Two-electron density-matrix bounds for the cyano radical (CN), (9e, 8o)

The bond length is set to 1.17 Å. H is the Coulomb Hamiltonian of 9 electrons in the 8 natural orbitals of a ²A₁ CASSCF/cc-pVDZ solution, with 2 inner orbitals (2 a₁) kept full. This finite model is defined by its integrals in double precision, and its lower bounds say nothing about the continuum.

Orbitals (C2v labels; main atomic weights):
1 (a₁): σ; N 2s 64%, C 2p 18%
2 (a₁): σ; N 2p 58%, C 2s 27%
3 (b₁), 4 (b₂): π; N 2p 55%, C 2p 45%
5 (a₁): σ on C; C 2p 48%, C 2s 35%
6 (b₁), 7 (b₂): π*; C 2p 55%, N 2p 44%
8 (a₁): σ*; C 2p 31%, N 2p 24%, C 2s 21%

The determinant Φ with occupations |22221000⟩ and unpaired spins up lies at −92.1887 hartree. E is H's lowest doublet eigenvalue, in millihartree (mEh) from there, and −E will be called the correlation energy. How closely does each positivity condition bound E, and what does it forbid?

Energy bounds are rounded outwards (lower ones down, upper ones up). The gaps and percentages that follow come from the printed numbers, and are rounded down where marked ≥.

⟨H⟩ is linear in the one- and two-electron density matrices (the moments), so its minimum under conditions that every state obeys is a lower bound, here certified in interval arithmetic. The minimizing moments are called the optimum. With annihilators a, occupations n = a†a and their total N, ⟨B†B⟩ ≥ 0 for any linear combination B of monomials aa (D), a†a† (Q) or a†a (G). For aaa (T1) or a†aa (T2), the three-electron terms cancel in ⟨B†B + BB†⟩ ≥ 0. With S_z = S = 1/2, the sum rules are ⟨X(N↑ − 5)⟩ = ⟨X(N↓ − 4)⟩ = ⟨XS₊⟩ = 0 for X = 1 or a†a. They fix 10 ↑↑, 20 ↑↓ and 6 ↓↓ electron pairs, and 3, 12 and 6 hole pairs. The 876 distinct moments fill blocks of these sizes.
operators | A₁ | A₂ | B₁ | B₂
D, Q, ΔS_z = 0 | 24 | 8 | 16 | 16
D, Q, ΔS_z = ±1 | 8 | 4 | 8 | 8
G, ΔS_z = 0 | 48 | 16 | 32 | 32
G, ΔS_z = ±1 | 24 | 8 | 16 | 16
T1, ΔS_z = ±1/2 | 64 | 48 | 56 | 56
T1, ΔS_z = ±3/2 | 12 | 16 | 14 | 14
T2, ΔS_z = ±1/2 | 224 | 144 | 184 | 184
T2, ΔS_z = ±3/2 | 64 | 48 | 56 | 56

H couples Φ by V = 251 mEh to a function with occupations |22111110⟩ that lies Δ = 1176 above it, so those two alone reach about Δ/2 − √(V² + Δ²/4) = −51. Full CI (616 ²A₁ functions) gives a state Ψ with the leading weights |22221000⟩ 0.895, |22111110⟩ 0.017, |22021200⟩ 0.015, |22201020⟩ 0.015, |21122100⟩ 0.011, |21212010⟩ 0.011 and occupations 1.991, 1.957, 1.923, 1.923, 1.023, 0.083, 0.083, 0.018. Ψ proves E ≤ −159.759 and is numerically exact, so a lower bound's gap to that is its own slack. Among cheaper upper bounds, CISD (79 functions) gives −144.5, CISDT (258 functions) gives −148.7 and CISDTQ (478 functions) gives −159.09, with excitations counted by orbital occupations.

In the ladder, Pauli caps each spin orbital at one electron. An eigenvalue is the least value of a condition's mean square over B with coefficients of norm 1, and the last column has those below −10⁻⁵ of the next two conditions, at each optimum.
conditions | E ≥ | gap | gap over −E | seconds | eigenvalues
D | −5627 | 5467.241 | 3422% | 1.4 | Q −3.1, G −14
D+Pauli | −4389 | 4229.241 | 2647% | 1.2 | Q −0.99, G −4.8
DQ | −1147 | 987.241 | 618% | 1.4 | G −1.7, T1 −0.37
DG | −202.0 | 42.241 | 26% | 1.8 | Q −0.065, T1 −0.061
DQG | −180.9 | 21.141 | 13% | 2.1 | T1 −0.013, T2 −0.020
DQG+T1 | −170.13 | 10.371 | 6.5% | 3.0 | T2 −0.0045
DQG+T2 | −161.025 | 1.266 | 0.79% | 10 | –
DQG+T1+T2 | −161.025 | 1.266 | 0.79% | 11 | –

D alone lets orbital 2 [σ] hold 4.01 electrons, and Pauli closes 23% of the D gap.

The D+Pauli optimum violates Q, for example on orbitals 1, 2 [σ]. Take B₁ = a†₁↑a†₁↓ and B₂ = a†₂↑a†₂↓.
rounded mean of | Ψ | D+Pauli
B₁†B₁ = (1−n₁↑)(1−n₁↓) = 1 − n₁↑ − n₁↓ + n₁↑n₁↓ | 0.001 | 0.399
B₂†B₂ = (1−n₂↑)(1−n₂↓) = 1 − n₂↑ − n₂↓ + n₂↑n₂↓ | 0.005 | 0.319
B₁†B₂ = a₁↓a₁↑a†₂↑a†₂↓ = a†₂↑a†₂↓a₁↓a₁↑ | 0.002 | −1.156
In the last column the cross term's size exceeds the Cauchy–Schwarz limit √(0.399×0.319) = 0.357. For B = B₁ + B₂, ⟨B†B⟩ = 0.399 + 0.319 − 2×1.156 = −1.594, against 0.010 in Ψ. In all, Q closes 77% of the D+Pauli gap. Imposing this 2×2 block alone gives E ≥ −4341, or 1.5% of the gain from Q. All of Q on these 2 orbitals gives E ≥ −4315, or 2.3% of that gain.

The DQ optimum violates G, for example on orbital 6 [π*]. For B = a†₆↑a₆↓, B†B = (1−n₆↑)n₆↓ = n₆↓ − n₆↑n₆↓ has the mean 0.015 in Ψ, but −0.167 in that optimum. In all, G closes 98% of the DQ gap. Imposing this inequality alone gives E ≥ −1141, or 0.6% of the gain from G.

The DG optimum violates Q, for example on orbitals 3, 4 [π]. For B = a†₃↓a†₄↓, B†B = (1−n₃↓)(1−n₄↓) = 1 − n₃↓ − n₄↓ + n₃↓n₄↓ has the mean 0.005 in Ψ, but −0.011 in that optimum. In all, Q closes 50% of the DG gap. Imposing this inequality alone gains next to nothing. All of Q on these 2 orbitals gives E ≥ −201.4, or 2.8% of the gain from Q.

The DQG optimum violates T1, for example on orbitals 2 [σ], 3 [π], 5 [σ on C] and 6 [π*]. Take B₁ = a₆↓a₆↑a₅↓ and B₂ = a₆↓a₃↓a₂↑ (braces are anticommutators).
rounded mean of | Ψ | DQG
{B₁†, B₁} = n₅↓n₆↑n₆↓ + (1−n₅↓)(1−n₆↑)(1−n₆↓) = 1 − n₅↓ − n₆↑ − n₆↓ + n₅↓n₆↑ + n₅↓n₆↓ + n₆↑n₆↓ | 0.9225 | 0.8809
{B₂†, B₂} = n₂↑n₃↓n₆↓ + (1−n₂↑)(1−n₃↓)(1−n₆↓) | 0.0050 | 0.0015
{B₁†, B₂} = [n₆↓ + (1−n₆↓)]a†₅↓a†₆↑a₃↓a₂↑ = a†₅↓a†₆↑a₃↓a₂↑ | 0.0452 | 0.0651
In the last column the cross term's size exceeds the Cauchy–Schwarz limit √(0.8809×0.0015) = 0.0364. For B = B₁ − 9B₂, ⟨B†B + BB†⟩ = 0.8809 + 81×0.0015 − 18×0.0651 = −0.1694, against 0.5139 in Ψ. In all, T1 closes 51% of the DQG gap. Imposing this 2×2 block alone gains next to nothing. All of T1 on these 4 orbitals gives E ≥ −179.9, or 9.3% of the gain from T1.

The DQG optimum violates T2, for example on orbitals 3, 4 [π] and 6, 7 [π*]. Take B₁ = a†₃↑a₄↓a₄↑ and B₂ = a†₆↑a₇↓a₄↑.
rounded mean of | Ψ | DQG
{B₁†, B₁} = (1−n₃↑)n₄↑n₄↓ + n₃↑(1−n₄↑)(1−n₄↓) = n₃↑ − n₃↑n₄↑ − n₃↑n₄↓ + n₄↑n₄↓ | 0.043 | 0.051
{B₂†, B₂} = n₄↑(1−n₆↑)n₇↓ + (1−n₄↑)n₆↑(1−n₇↓) | 0.012 | 0.000
{B₁†, B₂} = [n₄↑ + (1−n₄↑)]a†₄↓a†₆↑a₇↓a₃↑ = a†₄↓a†₆↑a₇↓a₃↑ | −0.016 | −0.018
In the last column B₂ has a mean square of about zero, which by Cauchy–Schwarz leaves no room for such a cross term. For B = B₁ + 2B₂, ⟨B†B + BB†⟩ = 0.051 + 4×0.000 − 4×0.018 = −0.021, against 0.027 in Ψ. In all, T2 closes 94% of the DQG gap. Imposing this 2×2 block alone gains next to nothing. All of T2 on these 4 orbitals gives E ≥ −177.77, or 16% of the gain from T2.

The DQG+T1 optimum violates T2, for example on orbitals 3, 4 [π] and 6, 7 [π*]. Take B₁ = a†₄↓a₇↑a₆↑, B₂ = a†₄↓a₇↑a₃↑ and B₃ = a†₇↓a₇↑a₆↑.
rounded mean of | Ψ | DQG+T1
{B₁†, B₁} = (1−n₄↓)n₆↑n₇↑ + n₄↓(1−n₆↑)(1−n₇↑) = n₄↓ − n₄↓n₆↑ − n₄↓n₇↑ + n₆↑n₇↑ | 0.9059 | 0.8879
{B₂†, B₂} = n₃↑(1−n₄↓)n₇↑ + (1−n₃↑)n₄↓(1−n₇↑) | 0.0481 | 0.0550
{B₃†, B₃} = n₆↑n₇↑(1−n₇↓) + (1−n₆↑)(1−n₇↑)n₇↓ | 0.0097 | 0.0070
{B₁†, B₂} = [(1−n₄↓)n₇↑ − n₄↓(1−n₇↑)]a†₆↑a₃↑ = −(n₄↓ − n₇↑)a†₆↑a₃↑ | 0.0305 | 0.0307
{B₁†, B₃} = −[n₆↑n₇↑ − (1−n₆↑)(1−n₇↑)]a†₇↓a₄↓ = (1 − n₆↑ − n₇↑)a†₇↓a₄↓ | 0.0238 | 0.0265
{B₂†, B₃} = [n₇↑ + (1−n₇↑)]a†₃↑a†₇↓a₆↑a₄↓ = a†₃↑a†₇↓a₆↑a₄↓ | −0.0155 | −0.0185
For B = B₁ − 6B₂ − 17B₃, the last column gives ⟨B†B + BB†⟩ = 0.8879 + 36×0.0550 + 289×0.0070 − 12×0.0307 − 34×0.0265 − 204×0.0185 = −0.1525, against 1.1036 in Ψ. In all, T2 closes 88% of the DQG+T1 gap. Imposing this 3×3 block alone gains next to nothing. All of T2 on these 4 orbitals gives E ≥ −169.54, or 6.5% of the gain from T2.

The optima's moments, here and above, are uncertified. In this selection, n with no arrow counts both spins, and S is an orbital's spin.
rounded mean of | Ψ | DQG+T1+T2 | DQG+T1 | DQG | DQ
n₁ | 1.991 | 1.990 | 1.989 | 1.986 | 1.745
n₂ | 1.957 | 1.956 | 1.949 | 1.940 | 1.444
n₃, n₄ | 1.923 | 1.921 | 1.906 | 1.894 | 1.538
n₅ | 1.023 | 1.024 | 1.047 | 1.068 | 1.397
n₆, n₇ | 0.083 | 0.085 | 0.092 | 0.098 | 0.506
n₈ | 0.018 | 0.018 | 0.020 | 0.022 | 0.325
a†₆↑a†₆↓a₃↓a₃↑ | −0.125 | −0.127 | −0.131 | −0.129 | −0.473
a†₆↑a†₆↓a₂↓a₂↑ | −0.042 | −0.042 | −0.049 | −0.066 | −0.123
a†₈↑a†₈↓a₁↓a₁↑ | −0.024 | −0.024 | −0.028 | −0.035 | −0.053
S₃·S₆ | −0.018 | −0.017 | −0.018 | −0.018 | 0.046
S₃·S₄ | −0.008 | −0.008 | −0.010 | −0.016 | 0.004

So −161.025 ≤ E ≤ −159.759. CISD provably holds at least 144.5/180.9 ≥ 79.8% of the correlation energy by DQG, and 144.5/161.025 ≥ 89.7% by DQG+T1+T2.